Moment hierarchy for the spin-3/2 Heisenberg model on a four-coordinated tetragonal net, J = (0.6, 1)

Spins 3/2 sit on an infinite four-coordinated tetragonal net. Its 3D cell has eight sites (A1 to A8), and A8(−1,0,−1) is A8 shifted by (−1,0,−1) cells. Each cell's 16 bonds form two symmetry classes:
class 1, J₁ = 0.6: A1–A2, A1–A4, A2–A6, A3–A5, A3–A8(−1,0,−1), A4–A6(0,0,2), A5–A7, A7–A8(−1,0,1) (making chains)
class 2, J₂ = 1: A1–A8, A1–A8(0,−1,0), A2–A3, A2–A3(1,0,0), A4–A7(0,−1,0), A4–A7(1,−1,0), A5–A6(0,0,1), A5–A6(0,1,1) (making chains)
H = Σ J Sᵢ·Sⱼ counts each bond once, with ħ = 1. Bound the ground-state energy per site, e.

Bounds and proved ranges are rounded outwards (lower ends down, upper ends up), and a tiny safety margin can shift even round values. Gaps and percentages come from the printed numbers.

Let c₁, c₂ be the means of ⟨S·S⟩ over each class. Then e = 0.6 c₁ + c₂. Squares give a first bound. Their four-spin terms cancel by S×S = iS, and an unbonded pair is given its extreme S·S.
Let S be A1's spin, and L₁ the sum over A2, A4 and L₂ the sum over A8, A8(0,−1,0). For U = −5.58 S − 0.86 L₁ − 1.5 L₂ + iS×(0.58 L₁ + L₂) and V = 8.37 + S·(0.58 L₁ + L₂),
  0 ≤ U†·U + V² = 186.8184 + 24.4456 S·L₁ + 40.64 S·L₂ + 2.0011 L₁² + 6.93 L₁·L₂ + 6L₂².
On average S·L₁ = 2c₁, S·L₂ = 2c₂, L₁² ≤ 12, L₁·L₂ ≤ 9 and L₂² ≤ 12, so 48.8912 c₁ + 81.28 c₂ ≥ −345.2016.
Multiplying by 0.01227 gives e ≥ −4.23563 + R, with the remainder R = 0.00011 c₁ + 0.0027 c₂ (rounded away from zero). Since c₁ ≥ −15/4 and c₂ ≥ −15/4, R ≥ −0.01054. So e ≥ −4.2462.

Any state bounds e from above. These repeat a unit along the given cell vectors, perhaps with commuting or disjoint gates on top, so that interval arithmetic can evaluate them on the infinite lattice.
optimized unit | repeated by | e ≤
eight unentangled spins | (1,0,0) (0,1,0) (0,0,1) | −3.6 + 10⁻⁶
eight spins with 16 commuting gates exp(−iθSᶻSᶻ), one a bond, in local axes | (1,0,0) (0,1,0) (0,0,1) | −3.9342
four 6-site clusters | (2,−1,0) (1,1,0) (0,0,1) | −3.8261
two 8-site clusters joined by seven 2-site gates | (1,0,1) (1,0,−1) (0,1,1) | −3.9057

The matrix ⟨P†Q⟩ over any list of operators is positive semidefinite in every state. A ground state averaged over symmetries keeps its energy, so entries can be equated under translations and 16 point operations, and many vanish or coincide by spin symmetries and time reversal. Optimizing over the remaining entries, or moments, is a semidefinite program, whose dual certificate is verified in interval arithmetic. The list is centred on A1, with 1 included, and reach is the sum of an operator's sites' distances from the centre, in bonds. For example, with A1, A2, A8 as sites 0 to 2, the matrix's real part, summed over components, includes
P \ Q | S₀ | S₁ | S₂ | iS₀×S₁ | iS₀×S₂
S₀ | 15/4 | c₁ | c₂ | −c₁ | −c₂
S₁ | c₁ | 15/4 | ⟨S₁·S₂⟩ | c₁ | 0
S₂ | c₂ | ⟨S₁·S₂⟩ | 15/4 | 0 | c₂
iS₀×S₁ | −c₁ | c₁ | 0 | 225/16 − c₁ − ⟨(S₀·S₁)²⟩ | (15/4)⟨S₁·S₂⟩ − Re⟨(S₀·S₁)(S₀·S₂)⟩
iS₀×S₂ | −c₂ | 0 | c₂ | (15/4)⟨S₁·S₂⟩ − Re⟨(S₀·S₁)(S₀·S₂)⟩ | 225/16 − c₂ − ⟨(S₀·S₂)²⟩

rung | operators added (how many) | moments | e ≥ | relative gap to −3.9342 | uncertified c₁, c₂ | seconds
1 | Sᵢ to reach 1 (5) | 6 | −6.0001 | 53% | −3.75, −3.75 | <0.1
2 | Sᵢ to reach 3 (53) | 143 | −6.0001 | 53% | −3.75, −3.75 | <0.1
3 | Sᵢ·Sⱼ on bonds to reach 5 (52) | 412 | −6.0001 | 53% | −3.75, −3.75 | <0.1
4 | Sᵢ×Sⱼ on bonds to reach 3 (16) | 496 | −4.0935 | 4.0% | −2.39, −2.66 | 0.2
5 | rank-2 SᵢSⱼ on bonds to reach 3 (16) | 496 | −4.0935 | 4.0% | −2.39, −2.66 | 0.2
6 | products of spins two steps apart to reach 2 (54) | 1055 | −4.0492 | 2.9% | −2.35, −2.64 | 0.6
7 | three-spin products to reach 2 (24) | 1243 | −4.0471 | 2.9% | −2.35, −2.64 | 1
8 | Sᵢ to reach 5 (257); Sᵢ×Sⱼ on bonds to reach 5 (52); rank-2 SᵢSⱼ on bonds to reach 5 (52) | 4445 | −4.0169 | 2.1% | −2.33, −2.62 | 27
Rank 2 is the symmetric traceless part of the tensor product, and pairs two steps apart get all three products. Three-spin products live on connected triples, as Sᵢ(Sⱼ·Sₖ) and Sᵢ·(Sⱼ×Sₖ). The levels of a two-arm star require 2c₁ ≥ −6, but rungs 1, 2 and 3 have −7.50, −7.50 and −7.50. Rung 4 has −4.78.

Starting from rung 7's −4.0471, each group of operators is either dropped or extended by one shell, and the extensions' gains were used to choose rung 8:
operators | e ≥ if dropped | next reach (how many) | moments | e ≥ if extended
Sᵢ | −4.2169 | 4 (129) | 2118 | −4.0279
Sᵢ·Sⱼ on bonds | −4.0691 | 7 (160) | 2243 | −4.0470
Sᵢ×Sⱼ on bonds | −4.1187 | 5 (52) | 2117 | −4.0299
rank-2 SᵢSⱼ on bonds | −4.0471 | 5 (52) | 2117 | −4.0471
products of spins two steps apart | −4.0794 | not run | – | –
three-spin products | −4.0492 | 3 (72) | 1984 | −4.0458
Dropping Sᵢ costs most, 0.1698 or 150% of that rung's gap. Of the extensions that were run, that of Sᵢ gains most, 0.0192 or 17% of that rung's gap. Adding Sᵢ×Sⱼ on bonds gained 1.9066 at first, but only 0.0716 of that is lost by dropping them now.

Rung 8 raises the −4.2462 worked out above to −4.0169, with a separate certificate that isn't printed. So −4.0169 ≤ e ≤ −3.9342, which is 0.3342 to 0.4169 below the unentangled state's −3.6. Quantum Monte Carlo on 768 sites at temperature 1/20 gives an uncertified −3.9848 ± 0.0008, 39% of the way from the lower bound to the upper. Minimizing and maximizing a mean under rung 7 and e ≤ −3.9342 bounds it too.
symmetry-averaged mean | rung 8, uncertified | best trial state | proved range
c₁ | −2.331 | −2.321 | −2.635 to −1.891
c₂ | −2.618 | −2.542 | −2.800 to −2.353
S·S on A1–A3(1,0,0) (2 steps) | 2.022 | not run | 1.590 to 2.227
S·S on A1–A3 (2 steps) | 2.022 | not run | 1.584 to 2.230
S·S on A1–A2(0,0,1) (3 steps) | −1.992 | not run | −2.465 to −1.201
S·S on A1–A5 (3 steps) | −1.986 | not run | −2.448 to −1.153
S·S on A1–A6(0,0,1) (4 steps) | 1.983 | not run | not run

At other values of J₁, rung 7 and a state with commuting gates, its repeating unit and angles chosen afresh for each row, give these bounds, beside the rung's uncertified means:
J₁ | e ≥ | e ≤ | relative gap | c₁ | c₂ | S·S on A1–A3(1,0,0)
0 | −2.9096 | −2.6545 | 9.6% | 0.00 | −2.91 | 0.00
0.2 | −3.1777 | −3.0493 | 4.2% | −1.89 | −2.80 | 1.77
0.4 | −3.5909 | −3.4795 | 3.2% | −2.20 | −2.71 | 1.98
0.8 | −4.5275 | −4.4060 | 2.8% | −2.45 | −2.57 | 2.08
1 | −5.0236 | −4.8901 | 2.7% | −2.51 | −2.51 | 2.08
1.4 | −6.0468 | −5.8829 | 2.8% | −2.60 | −2.41 | 2.07